N-representability conditions along a potential curve: starting from 5 electrons in 5 orbitals of the radical cation of vinylamine with its H4–C1–C2–N dihedral at 0°

We compare three geometries.
A. C₂H₅N⁺, the radical cation of vinylamine (SMILES C=CN, with its heavy atoms numbered from the left), with its H4–C1–C2–N dihedral at 0°. Bond lengths in Å: C1–C2 1.39; C2–N 1.31.
B. C₂H₅N⁺, the radical cation of vinylamine, turned about its C1–C2 bond so that the dihedral H4–C1–C2–N is 45° (from 0°). Bond lengths in Å: C1–C2 1.39; C2–N 1.31.
C. C₂H₅N⁺, the radical cation of vinylamine, turned about its C1–C2 bond so that the dihedral H4–C1–C2–N is 80° (from 0°). Bond lengths in Å: C1–C2 1.39; C2–N 1.31.

We keep 5 electrons in 5 atom-centred combinations of ROHF/def2-SVP orbitals of the doublet, and freeze the other 18. They are 1 = sp(C1→C2), 2 = sp(C2→C1), 3 = p(C2), 4 = p(N), 5 = p(C1).

H = Σ h_pq E_pq + ½ Σ (pq|rs)(E_pq E_rs − δ_qr E_ps), where E_pq = a_p†a_q + b_p†b_q, and a and b annihilate up and down electrons. Our bounds are for this finite model, defined by these rounded integrals, with h_pq = h_qp, (pq|rs) = (qp|rs) = (rs|pq) and all others zero. Repulsion integrals under 3 were replaced by their mean field. All energies are in millihartree. H leaves out the nuclear repulsion and the frozen electrons' energy, which change with the geometry, so only the gaps can be compared between geometries. Each integral is given at A/B/C.
h11 = −2333/−2328/−2325, h22 = −2516/−2502/−2489, h33 = −2273/−2246/−2221, h44 = −2073/−2073/−2068, h55 = −2023/−2023/−2032, h12 = −612/−614/−613, h14 = 0/−1/−1, h15 = 0/17/21, h23 = 0/−2/−1, h24 = 0/1/0, h25 = 0/7/15, h34 = −120/−120/−120, h35 = −122/−90/−24, h45 = 3/3/6
(11|11) = 832/831/830, (11|22) = 547/547/547, (11|33) = 404/404/405, (11|44) = 243/244/246, (11|55) = 610/596/581, (22|22) = 854/854/855, (22|33) = 639/633/627, (22|44) = 327/327/327, (22|55) = 400/398/396, (33|33) = 640/631/624, (33|44) = 346/346/347, (33|55) = 326/326/325, (44|44) = 696/699/704, (44|55) = 212/218/224, (55|55) = 594/568/543
(12|12) = 17/17/17, (13|13) = 3/3/0, (15|15) = 71/68/65, (23|23) = 75/71/68, (25|25) = 4/5/6, (34|34) = 6/6/6, (35|35) = 6/4/0
(11|12) = 27/27/27, (11|15) = 0/5/8, (11|25) = 0/0/−3, (11|34) = −9/−10/−12, (11|45) = 6/6/0, (22|12) = 25/26/26, (22|15) = 0/0/3, (22|25) = 0/−3/−4, (22|34) = −17/−17/−18, (33|25) = 0/0/−3, (33|34) = −8/−9/−10, (33|35) = −10/−10/−3, (44|15) = 0/−9/−13, (44|25) = 0/−7/−10, (44|34) = −6/−8/−10, (44|35) = −7/−5/0, (44|45) = 9/7/0, (55|12) = 4/4/5, (55|15) = 0/6/7, (55|34) = −6/−7/−7, (55|35) = −5/−6/0, (55|45) = 6/6/0
(12|35) = 7/5/0, (13|15) = 8/5/0, (13|23) = 4/0/0, (13|25) = 3/0/0, (15|23) = 23/16/4, (15|25) = 6/6/7, (23|24) = −8/−7/−6, (23|25) = 9/7/0, (23|35) = 0/0/−3

We want one set of conditions that bounds the energy E of the lowest doublet well at all three geometries. Which are needed where? The variational 2-RDM (two-electron reduced density matrix) lower bound, or bootstrap, is a semidefinite program. Its unknowns are the one- and two-body moments (expectation values), and it minimizes ⟨H⟩ under conditions that the true state meets. The moments that it finds, the minimizer, need not be those of any state. They can be taken real, and averaged over spin rotations and the changes of orbitals' signs that leave H unchanged. For an open shell, averaging over rotations makes the program smaller but the bound weaker. We start with the sum rules ⟨N⟩ = 5, ⟨E_pq N⟩ = 5⟨E_pq⟩ and ⟨S²⟩ = ¾, and with ⟨O†O⟩ ≥ 0 for every O that removes two electrons (the P condition), adds two (Q) or moves one (G). At each step we try further conditions, going on to larger ones, up to a limit, if none gains much. We shortlist them by their results, and from that list keep the cheapest that lowers the largest gap at least nine tenths as much as the best.

For orbital 1, say, α1 = a1†a1, β1 = b1†b1, α1′ = 1 − α1, n1 = E11, q1 = n1 − 1, S1 is its spin, and s1 projects on single occupation. Numbers are computed in floating point unless they are called proved. Proved bounds are rounded outwards. Unproved energies and gains can be off by 1 in their last digit, as we round them so that they add up. Working uses the printed numbers, an expectation value given without working uses the unrounded moments, and a 0 may be a small number rounded.

The upper bounds come from trial states. Their main configurations are given as the number of electrons in each orbital, with their weights rounded down.
At A, the lowest doublet eigenvector is at −8590.118, with 11111 23.8%, 11021 17.3%, 02111 10.3%, 02021 8.6%, 20111 8.2%, 11120 7.1%.
At B, the lowest doublet eigenvector is at −8530.066, with 11111 25.0%, 11021 21.1%, 02111 10.7%, 02021 10.3%, 20111 8.7%, 20021 6.5%.
At C, the lowest doublet eigenvector is at −8468.829, with 11111 28.7%, 11021 24.9%, 02111 12.0%, 02021 11.9%, 20111 10.1%, 20021 7.8%.

Step 1. P, Q and G leave gaps of 7.144, 6.257 and 3.939.

We look at A. We show a few of the moments, rounded, in units of 10⁻⁴. We mostly pick ones that differ a lot from the trial state's, or that a test below depends on.
moment | meaning | trial state | minimizer
q1q5 | excess electrons in sp(C1→C2) times excess electrons in p(C1) | −338 | −430
S1·S2 | spin correlation of sp(C1→C2) and sp(C2→C1) | −4161 | −4210
S1·S4 | spin correlation of sp(C1→C2) and p(N) | 100 | 125
S1·S5 | spin correlation of sp(C1→C2) and p(C1) | 174 | 332
S2·S5 | spin correlation of sp(C2→C1) and p(C1) | −184 | −339
E53 | an electron from p(C2) to p(C1) | 5096 | 5165
E32² | a pair from sp(C2→C1) to p(C2) | −106 | −297
Against the trial state, the minimizer changes the terms of H that move no electrons by −9.84. Among the others, it saves most on moving an electron from p(C2) to p(C1) (−2.05), then a pair from sp(C2→C1) to p(C2) (−1.43).

To find the numbered tests, we scan thousands of simple inequalities at the minimizer, and pick a few that it breaks, favouring short ones with a large estimated gain.

Erdahl's T1 condition is ⟨O†O + OO†⟩ ≥ 0 for any sum O of products of three annihilators. The three-body terms cancel.
(1) This tests the spins and occupations of sp(C1→C2), sp(C2→C1) and p(C1) with the T1 operators u = a1a2b5 and v = b1a2a5, writing (u,v) for ⟨u†v + vu†⟩.
(u,u) = ⟨α1α2β5 + α1′α2′β5′⟩ = ⟨¼ + ¼ q1q2 + ¼ q1q5 + ¼ q2q5 + ⅓ S1·S2 − ⅓ S1·S5 − ⅓ S2·S5⟩ = 2500 + ¼(−4381) + ¼(−430) + ¼(425) + ⅓(−4210) − ⅓(332) − ⅓(−339) = 2.5
(v,v) = ⟨β1α2α5 + β1′α2′α5′⟩ = ⟨¼ + ¼ q1q2 + ¼ q1q5 + ¼ q2q5 − ⅓ S1·S2 − ⅓ S1·S5 + ⅓ S2·S5⟩ = 2500 + ¼(−4381) + ¼(−430) + ¼(425) − ⅓(−4210) − ⅓(332) + ⅓(−339) ≈ 2583
(u,v) = ⟨−a1†b5†b1a5⟩ = ⟨⅔ S1·S5⟩ = ⅔(332) ≈ 221
For O = 13u − v, (O,O) = 169(2.5) + 2583 − 26(221) = −2740.5, which is impossible. The trial state gives 1073.

(2) An odd number of electrons in p(N) leaves a net spin. With Y = q4 and T = 2 S1 + 2 S2 − S4, Y + 2Tz is odd, so its square is at least 1, and averaging over rotations gives 3Y² + 4T² ≥ 3.
⟨Y²⟩ = ⟨1 − s4⟩ = 10000 − 5527 = 4473
⟨T²⟩ = ⟨3 s1 + 3 s2 + ¾ s4 + 8 S1·S2 − 4 S1·S4 − 4 S2·S4⟩ = 3(5617) + 3(5618) + ¾(5527) + 8(−4210) − 4(125) − 4(−103) ≈ 4082
⟨3Y² + 4T² − 3⟩ = 3(4473) + 4(4082) − 30000 = −253, which is impossible. The trial state gives 467.

We look at B.
moment | meaning | trial state | minimizer
q1q5 | excess electrons in sp(C1→C2) times excess electrons in p(C1) | −209 | −300
S1·S5 | spin correlation of sp(C1→C2) and p(C1) | 191 | 370
S2·S5 | spin correlation of sp(C2→C1) and p(C1) | −201 | −381
E53 | an electron from p(C2) to p(C1) | 3789 | 3930
E32² | a pair from sp(C2→C1) to p(C2) | −108 | −311
Against the trial state, the minimizer changes the terms of H that move no electrons by −7.82. Among the others, it saves most on moving an electron from p(C2) to p(C1) (−3.08), then a pair from sp(C2→C1) to p(C2) (−1.44).

(3) This tests the spins and occupations of sp(C1→C2), sp(C2→C1) and p(C1) with the T1 operators u = a1a2b5 and v = a1b2a5.
(u,u) = ⟨α1α2β5 + α1′α2′β5′⟩ = ⟨¼ + ¼ q1q2 + ¼ q1q5 + ¼ q2q5 + ⅓ S1·S2 − ⅓ S1·S5 − ⅓ S2·S5⟩ = 2500 + ¼(−4361) + ¼(−300) + ¼(292) + ⅓(−4226) − ⅓(370) − ⅓(−381) = 2.75
(v,v) = ⟨α1β2α5 + α1′β2′α5′⟩ = ⟨¼ + ¼ q1q2 + ¼ q1q5 + ¼ q2q5 − ⅓ S1·S2 + ⅓ S1·S5 − ⅓ S2·S5⟩ = 2500 + ¼(−4361) + ¼(−300) + ¼(292) − ⅓(−4226) + ⅓(370) − ⅓(−381) ≈ 3067
(u,v) = ⟨−a2†b5†b2a5⟩ = ⟨⅔ S2·S5⟩ = ⅔(−381) = −254
For O = 12u + v, (O,O) = 144(2.75) + 3067 + 24(−254) = −2633, which is impossible. The trial state gives 1028.

We look at C.
moment | meaning | trial state | minimizer
S1·S2 | spin correlation of sp(C1→C2) and sp(C2→C1) | −4185 | −4249
S1·S5 | spin correlation of sp(C1→C2) and p(C1) | 223 | 411
S2·S5 | spin correlation of sp(C2→C1) and p(C1) | −235 | −428
E53 | an electron from p(C2) to p(C1) | 988 | 1146
E32² | a pair from sp(C2→C1) to p(C2) | −112 | −224
Against the trial state, the minimizer changes the terms of H that move no electrons by −5.66. Among the others, it saves most on moving an electron from p(C2) to p(C1) (−0.79), then a pair from sp(C2→C1) to p(C2) (−0.76).

(4) This tests the spins and occupations of sp(C1→C2), sp(C2→C1) and p(C1) with the T1 operators u = a1a2b5, v = a1b2a5 and w = a1a5b5.
(u,u) = ⟨α1α2β5 + α1′α2′β5′⟩ = ⟨¼ + ¼ q1q2 + ¼ q1q5 + ¼ q2q5 + ⅓ S1·S2 − ⅓ S1·S5 − ⅓ S2·S5⟩ = 6
(v,v) = ⟨α1β2α5 + α1′β2′α5′⟩ = ⟨¼ + ¼ q1q2 + ¼ q1q5 + ¼ q2q5 − ⅓ S1·S2 + ⅓ S1·S5 − ⅓ S2·S5⟩ = 3113
(w,w) = ⟨α1α5β5 + α1′α5′β5′⟩ = ⟨½ − ½ s5 + ½ q1q5⟩ = 53
(u,v) = ⟨−a2†b5†b2a5⟩ = ⟨⅔ S2·S5⟩ = −285
(u,w) = ⟨−a5†a2 + a5†a2α1 + a5†a2β5⟩ = ⟨−⅓ E52 + ½ E52n5 + ⅙ E52q1 − ⅙ E12E51⟩ = −10
(v,w) = ⟨b5†b2 − b5†b2α1 − b5†b2α5⟩ = ⟨⅙ E52 − ½ E52n5 − ⅓ E52q1 − ⅙ E12E51⟩ = 62
For O = 13u + v + w, (O,O) = 169(6) + 3113 + 53 + 26(−285) + 26(−10) + 2(62) = −3366, which is impossible. The trial state gives 838.

T2 is like T1, but for products of a creator followed by two annihilators. Braces limit O to some orbitals. Three sets in braces give the orbitals for each of O's three factors. Doublet or quartet limits O to that spin. We can ask that a few orbitals have a positive reduced density matrix, with only the electron numbers and spins that the other orbitals can complete. Its higher moments are new unknowns, shared with any other condition on those orbitals.
A condition's cost is its number of Lagrange multipliers: one for an equation or inequality, and r(r + 1)/2 for each spin block with r rows, which makes 1000 for P, Q and G. Its gain is the rise in the bound when we add it and solve again.
To search for good orbitals for a type of condition, we estimate the gains of many choices at one geometry, solve with up to three of the most promising, and list the best at that geometry. Other candidates may just take the orbitals of a numbered test. In all we solve with 24 conditions, and list 13.
condition | cost | gain at A | gain at B | gain at C | largest gap
T1 on {1,2} | 3 | 0.001 | 0.001 | 0.000 | 7.143
(3) with any coefficients | 3 | 0.743 | 0.790 | 0.595 | 6.401
T1 on {1}{5}{2,5} | 7 | 0.870 | 1.272 | 1.250 | 6.274
T2 on {3,4,5}†{1}{2} | 27 | 0.874 | 0.656 | 0.624 | 6.270
(2) for every choice of orbitals | 30 | 0.089 | 0.000 | 0.000 | 7.055
T1 on {1,2,5} | 37 | 0.982 | 1.334 | 1.296 | 6.162
quartet T2 on {1,2,5} | 45 | 0.579 | 0.770 | 0.681 | 6.565
(1) for every choice of orbitals | 60 | 0.723 | 0.660 | 0.564 | 6.421
T2 on {1,2,5}†{5}{1,2} | 99 | 1.071 | 1.373 | 1.375 | 6.073
density matrix of {3,4,5} | 103 | 1.772 | 1.182 | 0.330 | 5.372
density matrix of {1,2,5} | 103 | 1.710 | 2.118 | 1.790 | 5.434
T2 on {1,2}†{3,4,5}{3,4,5} | 192 | 2.997 | 2.059 | 0.429 | 4.198
T1 on {1,2,3,5} | 220 | 2.378 | 2.468 | 2.043 | 4.766
We keep T2 on {1,2}†{3,4,5}{3,4,5}, and the gaps become 4.147, 4.198 and 3.510.

Step 2. The largest gap is at B.
moment | meaning | trial state | minimizer
S1·S2 | spin correlation of sp(C1→C2) and sp(C2→C1) | −4170 | −4242
S1·S3 | spin correlation of sp(C1→C2) and p(C2) | −106 | −120
S1·S5 | spin correlation of sp(C1→C2) and p(C1) | 191 | 348
S2·S5 | spin correlation of sp(C2→C1) and p(C1) | −201 | −360
E32² | a pair from sp(C2→C1) to p(C2) | −108 | −269

(5) This tests the spins and occupations of sp(C1→C2), sp(C2→C1) and p(C1) with the T1 operators u = a1a2b5, v = a1a2b4 and w = a1b2a5.
(u,u) = ⟨α1α2β5 + α1′α2′β5′⟩ = ⟨¼ + ¼ q1q2 + ¼ q1q5 + ¼ q2q5 + ⅓ S1·S2 − ⅓ S1·S5 − ⅓ S2·S5⟩ = 4
(v,v) = ⟨α1α2β4 + α1′α2′β4′⟩ = ⟨¼ + ¼ q1q2 + ¼ q1q4 + ¼ q2q4 + ⅓ S1·S2 − ⅓ S1·S4 − ⅓ S2·S4⟩ = 10
(w,w) = ⟨α1β2α5 + α1′β2′α5′⟩ = ⟨¼ + ¼ q1q2 + ¼ q1q5 + ¼ q2q5 − ⅓ S1·S2 + ⅓ S1·S5 − ⅓ S2·S5⟩ = 3064
(u,v) = ⟨−b5†b4 + b5†b4α1 + b5†b4α2⟩ = ⟨⅙ E54 + ⅓ E54q1 + ⅓ E54q2 + ⅙ E14E51 + ⅙ E24E52⟩ = 3
(u,w) = ⟨−a2†b5†b2a5⟩ = ⟨⅔ S2·S5⟩ = −240
(v,w) = ⟨−a5†b2†b4a2⟩ = ⟨−⅙ E54 − ⅙ E54q2 − ⅓ E24E52⟩ = 36
For O = 11u − 2v + w, (O,O) = 121(4) + 4(10) + 3064 − 44(3) + 22(−240) − 4(36) = −1968, which is impossible. The trial state gives 1075.

(6) An odd number of electrons in sp(C1→C2), sp(C2→C1) and p(C2) leaves a net spin. With Y = q1 + q2 + q3 and T = S1 + S2 + S3, Y + 2Tz is odd, so 3Y² + 4T² ≥ 3.
⟨Y²⟩ = ⟨3 − s1 − s2 − s3 + 2 q1q2 + 2 q1q3 + 2 q2q3⟩ = 4565
⟨T²⟩ = ⟨¾ s1 + ¾ s2 + ¾ s3 + 2 S1·S2 + 2 S1·S3 + 2 S2·S3⟩ = 4046
⟨3Y² + 4T² − 3⟩ = 3(4565) + 4(4046) − 30000 = −121, which is impossible. The trial state gives 87. Mixing in 121/208 ≈ 58% of the trial state would repair it, so alone it can close at most that much of the gap.

T2′ extends T2 by letting each of its two squares add its own single annihilators, on any of the same orbitals, to O.
We solve with 14 conditions, and list 7.
condition | cost | gain at A | gain at B | gain at C | largest gap
(6) alone | 1 | 0.021 | 0.058 | 0.072 | 4.140
T1 on {1,2} | 3 | 0.000 | 0.003 | 0.000 | 4.195
(6) for every choice of orbitals | 10 | 0.021 | 0.090 | 0.121 | 4.126
T1 on {1}{2}{4,5} | 13 | 0.788 | 0.672 | 0.940 | 3.526
quartet T2 on {1,2,5} | 45 | 0.286 | 0.284 | 0.558 | 3.914
T2′ on {2,5}†{1}{1,2} | 81 | 0.120 | 0.176 | 0.567 | 4.027
density matrix of {1,2,5} | 103 | 1.343 | 1.454 | 1.714 | 2.804
We keep the density matrix of {1,2,5}, and the gaps become 2.804, 2.744 and 1.796.

Step 3. The largest gap is at A.
moment | meaning | trial state | minimizer
S1·S2 | spin correlation of sp(C1→C2) and sp(C2→C1) | −4161 | −4190
S1·S3 | spin correlation of sp(C1→C2) and p(C2) | −117 | −185
S1·S4 | spin correlation of sp(C1→C2) and p(N) | 100 | 162
E32² | a pair from sp(C2→C1) to p(C2) | −106 | −230
E23E52 | electrons from p(C2) to sp(C2→C1) and from sp(C2→C1) to p(C1) | −2522 | −2598

(7) This tests the amplitude for moving an electron from p(N) to p(C1) with the T1 operators u = a1a2b3, v = a1a2b4 and w = a1a2b5.
(u,u) = ⟨α1α2β3 + α1′α2′β3′⟩ = ⟨¼ + ¼ q1q2 + ¼ q1q3 + ¼ q2q3 + ⅓ S1·S2 − ⅓ S1·S3 − ⅓ S2·S3⟩ = 6
(v,v) = ⟨α1α2β4 + α1′α2′β4′⟩ = ⟨¼ + ¼ q1q2 + ¼ q1q4 + ¼ q2q4 + ⅓ S1·S2 − ⅓ S1·S4 − ⅓ S2·S4⟩ = 5
(w,w) = ⟨α1α2β5 + α1′α2′β5′⟩ = ⟨¼ + ¼ q1q2 + ¼ q1q5 + ¼ q2q5 + ⅓ S1·S2 − ⅓ S1·S5 − ⅓ S2·S5⟩ = 7
(u,v) = ⟨−b4†b3 + b4†b3α1 + b4†b3α2⟩ = ⟨⅙ E43 + ⅓ E43q1 + ⅓ E43q2 + ⅙ E13E41 + ⅙ E23E42⟩ = 9
(u,w) = ⟨−b5†b3 + b5†b3α1 + b5†b3α2⟩ = ⟨⅙ E53 + ⅓ E53q1 + ⅓ E53q2 + ⅙ E13E51 + ⅙ E23E52⟩ = −7
(v,w) = ⟨−b5†b4 + b5†b4α1 + b5†b4α2⟩ = ⟨⅙ E54 + ⅓ E54q1 + ⅓ E54q2 + ⅙ E14E51 + ⅙ E24E52⟩ = 11
For O = u − v + w, (O,O) = 6 + 5 + 7 − 2(9) + 2(−7) − 2(11) = −36, which is impossible. The trial state gives 19.7.

We solve with 16 conditions, and list 9.
condition | cost | gain at A | gain at B | gain at C | largest gap
(7) with any coefficients | 6 | 0.110 | 0.027 | 0.000 | 2.717
density matrix of {1,3} | 15 | 0.000 | 0.000 | 0.000 | 2.804
T1 on {1}{2}{3,4,5} | 27 | 0.354 | 0.213 | 0.126 | 2.531
T2 on {3,4,5}†{1}{2} | 27 | 0.114 | 0.093 | 0.081 | 2.690
quartet T2 on {3,4,5} | 45 | 0.098 | 0.057 | 0.000 | 2.706
quartet T2 on {1,2,4} | 45 | 0.000 | 0.002 | 0.017 | 2.804
T2 on {4,5}†{3,4,5}{3,4,5} | 192 | 0.076 | 0.157 | 0.038 | 2.728
density matrices of {1,2,3} and {3,4,5} | 206 | 0.921 | 0.924 | 0.684 | 1.883
T1 on {2,3,4,5} | 220 | 0.751 | 0.763 | 0.435 | 2.053
We keep the density matrices of {1,2,3} and {3,4,5}, and the gaps become 1.883, 1.820 and 1.112.

Step 4. The largest gap is at A.
moment | meaning | trial state | minimizer
q2q4 | excess electrons in sp(C2→C1) times excess electrons in p(N) | 194 | 175
S1·S3 | spin correlation of sp(C1→C2) and p(C2) | −117 | −179
S1·S4 | spin correlation of sp(C1→C2) and p(N) | 100 | 160
E53 | an electron from p(C2) to p(C1) | 5096 | 5102
E32² | a pair from sp(C2→C1) to p(C2) | −106 | −171

(8) This tests the spins and occupations of sp(C1→C2), sp(C2→C1) and p(N) with the T1 operators u = a1a2b4, v = b1a2a4 and w = a1b2a4.
(u,u) = ⟨α1α2β4 + α1′α2′β4′⟩ = ⟨¼ + ¼ q1q2 + ¼ q1q4 + ¼ q2q4 + ⅓ S1·S2 − ⅓ S1·S4 − ⅓ S2·S4⟩ = 2
(v,v) = ⟨β1α2α4 + β1′α2′α4′⟩ = ⟨¼ + ¼ q1q2 + ¼ q1q4 + ¼ q2q4 − ⅓ S1·S2 − ⅓ S1·S4 + ⅓ S2·S4⟩ = 2684
(w,w) = ⟨α1β2α4 + α1′β2′α4′⟩ = ⟨¼ + ¼ q1q2 + ¼ q1q4 + ¼ q2q4 − ⅓ S1·S2 + ⅓ S1·S4 − ⅓ S2·S4⟩ = 2889
(u,v) = ⟨−a1†b4†b1a4⟩ = ⟨⅔ S1·S4⟩ = 107
(u,w) = ⟨−a2†b4†b2a4⟩ = ⟨⅔ S2·S4⟩ = −98
(v,w) = ⟨−a1†b2†b1a2⟩ = ⟨⅔ S1·S2⟩ = −2780
For O = 19u − 10v − 9w, (O,O) = 361(2) + 100(2684) + 81(2889) − 380(107) − 342(−98) + 180(−2780) = −4413, which is impossible. The trial state gives 2476.

We solve with 29 conditions, and list 12. From a long list like this one we also drop some at random, but never the best of all at that geometry.
condition | cost | gain at A | gain at B | gain at C | largest gap
T1 on {1,2,4} | 37 | 0.126 | 0.046 | 0.000 | 1.774
quartet T2 on {1,2,3} | 45 | 0.000 | 0.000 | 0.000 | 1.883
density matrix of {1,2,4} | 103 | 0.317 | 0.212 | 0.056 | 1.608
density matrix of {1,3,5} | 103 | 0.360 | 0.304 | 0.055 | 1.523
density matrices of {1,2,4} and {1,3,4} | 206 | 0.348 | 0.274 | 0.165 | 1.546
T1 on {1,2,3,4} | 220 | 0.201 | 0.193 | 0.062 | 1.682
T2 on {1,2,3,4,5}†{1,2}{1,2} | 225 | 0.266 | 0.212 | 0.013 | 1.617
T2′ on {3,4,5}†{1,2}{1,2} | 259 | 0.273 | 0.215 | 0.012 | 1.610
T2 on {1,2}†{1,2}{3,4,5} | 378 | 0.377 | 0.251 | 0.034 | 1.569
T2′ on {1,2,4} | 606 | 0.171 | 0.090 | 0.000 | 1.730
all of T1 | 875 | 1.065 | 1.058 | 0.640 | 0.818
T2 on {1,2,4}†{1,2}{1,3,4,5} | 1266 | 0.422 | 0.342 | 0.080 | 1.478
We keep all of T1, and the gaps become 0.818, 0.762 and 0.472.

The non-parallelity error, the largest gap less the smallest, has gone from 3.205 to 0.346. For comparison, P, Q and G would leave 0.933, 0.883 and 0.557 with all of T1 at a cost of 875, or 0.138, 0.102 and 0.024 with all of T2′ at a cost of 10455.

For the member of the multiplet with Sz = S, which S₊ annihilates, instead of the average over rotations, P, Q and G alone would cost 2795 and leave an energy gap of 1.650 at A, 1.669 at B and 1.591 at C.

For the conditions that we kept, the Lagrange multipliers write H as a constant plus terms with nonnegative expectation values (a sum-of-squares certificate, too long to print). Rounding them and the trial states, checking in exact arithmetic and rounding the result outwards proves −8590.937 ≤ E(A) ≤ −8590.118, −8530.829 ≤ E(B) ≤ −8530.066 and −8469.302 ≤ E(C) ≤ −8468.829.
Evaluating the certificate in the trial state shows where the remaining gap at A is, rounded so as to add up: 0.049 in P, 0.017 in Q, 0.374 in G, 0.011 in the density matrix of {1,2,5}, 0.036 in the density matrices of {1,2,3} and {3,4,5} and 0.331 in all of T1. The other condition has under 0.001.